Eight s and d bosons between the U(5), O(6) and SU(3) limits: the lowest L = 2 level

In the interacting boson model of a nucleus, eight bosons occupy one s and five d states. With n_d the number of d bosons, d̃_m = (−1)^m d_(−m) and T_k = [d† × d̃] coupled to rank k,
H = 65 n_d − Q·Q, Q = d†s + s†d̃ − 0.4 (√7/2) T₂,
in units of the quadrupole strength. Bound E, the lowest energy with angular momentum L = 2.

After allowing for any numerical error, bounds are rounded outwards (lower ones down, upper ones up), and gaps come from the printed numbers. In the pair matrices, diagonal elements are rounded down, and the others away from zero.

Q = 0.6 Q′ + 0.4 Q″ mixes generators of O(6) and SU(3), so Q·Q = 0.6 Q′·Q′ + 0.4 Q″·Q″ − 0.42 T₂·T₂. In the labels σ of O(6) and τ of O(5), Q′·Q′ = σ(σ + 4) − τ(τ + 3), while Q″·Q″ = C/2 − 3L(L + 1)/8 with the SU(3) Casimir C = λ² + μ² + λμ + 3λ + 3μ, and T₂·T₂ = [4n_d(n_d + 5) − 4τ(τ + 3) + L(L + 1)]/14. So at L = 2, H = f − 0.6 σ(σ + 4) − 0.2 C, with f = 65.6 n_d + 0.12 n_d² + 0.48 τ(τ + 3) + 1.08, and E is at least the sum of the parts' minima. This L allows τ = 1, 2, 4, 5, 7, … with n_d = τ, τ + 2, …, and f is least at n_d = 1, τ = 1. With σ ≤ 8 and C ≤ 16·19 (at λ = 16, μ = 0), E ≥ 68.72 − 57.6 − 60.8 ≥ −49.68. The first two parts both conserve τ, and together are tridiagonal in n_d, since σ(σ + 4) = 8·12 − P†P with P = d̃·d̃ − s². At τ = 1 the diagonal is (36.32, 163.68, 301.6, 450.08) and the off-diagonal −0.6·(√588, √720, √396), with no eigenvalue below 34.66. Next, τ = 2 has none below 96.50, τ = 4 none below 227.65 and τ = 5 none below 296.84, nor do the remaining τ. So E ≥ 34.66 − 60.8 ≥ −26.14.

H is also a sum over 28 pairs, once one-body terms are shared among 7 partners. On the pair states (s², d²) of spin 0, (sd, d²) of spin 2 and d² of spin 4, the pair Hamiltonian, rounded so that its lowest eigenvalues can only fall, is [−1.4286, −4.4722; −4.4722, 17.6457], [6.3885, 1.4967; 1.4967, 18.3257] and 18.0457, with lowest eigenvalues ≥ −2.4252, 6.2037 and 18.0457. So E ≥ 28·(−2.4252) ≥ −67.91. Fixing ⟨L·L⟩ = 6 gives −41.43. That optimum is no state, since its unrounded moments give ⟨T₃·T₃⟩ ≈ −0.20.

Squares of one-body operators can't be negative, so they can be subtracted from H first, as can any multiple of L·L − 6, which vanishes in this sector. The best choice, rounded, is O₁†·O₁ + 1.86 (L·L − 6), with O₁ = −0.3 d†s + 2.3 s†d̃ + 0.1 (√7/2) T₂. The pair matrices become [−1.1586, −1.3864; −1.3864, 35.6242], [−1.0097, 1.1225; 1.1225, 25.1867] and −1.1508, with lowest eigenvalues ≥ −1.2108, −1.0578 and −1.1508. So E ≥ 28·(−1.2108) ≥ −33.91. Unrounded, the bound is −33.79. Reoptimized, it falls to −40.92 without the squares of rank 2, while any other one kind can be left out to these digits.

The lowest L = 2 states of the three symmetry limits, and diagonalization (95 states), give upper bounds. The relaxations' moments are uncertified.
source | bound on E | ⟨n_d⟩ | ⟨n_d²⟩ | ⟨Q·Q⟩
U(5) vibrator | ≤ 14.73 | 1.00 | 1.00 | 50.28
O(6) γ-soft rotor | ≤ 122.48 | 3.33 | 13.25 | 94.19
SU(3) rotor | ≤ 227.10 | 5.04 | 27.40 | 100.79
diagonalization | ≤ 9.52 | 1.09 | 1.34 | 61.10
with squares (30 ms) | ≥ −33.79 | 0.24 | 1.60 | 49.65
pairs and L·L (20 ms) | ≥ −41.43 | 0.37 | 2.93 | 65.23
So −26.14 ≤ E ≤ 9.52, with the lower bound from the tridiagonal matrices. Relative to the quadrupole energy 61.10, the gaps are 97% for the separate Casimirs, 58% for the tridiagonal bound, 83% for pairs with ⟨L·L⟩ fixed and 71% with squares. Those last two fix only the mean of L·L, and mixing 3/136 of the true L = 16 level into the L = 0 one meets that at the energy (3/136)·505.28 + (133/136)·(−44.92) ≈ −32.78, which no positivity condition could exclude.

Two lower bounds and the upper bound, for even L up to 8:
L | tridiagonal | with squares | E ≤
0 | −86.45 | −44.96 | −44.92
2 | −26.14 | −33.79 | 9.52
4 | 38.22 | −7.69 | 68.25
6 | 106.53 | 34.69 | 131.18
8 | 178.73 | 94.60 | 198.20
E(2) − E(0) lies between 18.78 and 54.48, and the ratio [E(4) − E(0)]/[E(2) − E(0)] between 1.52 and 6.03.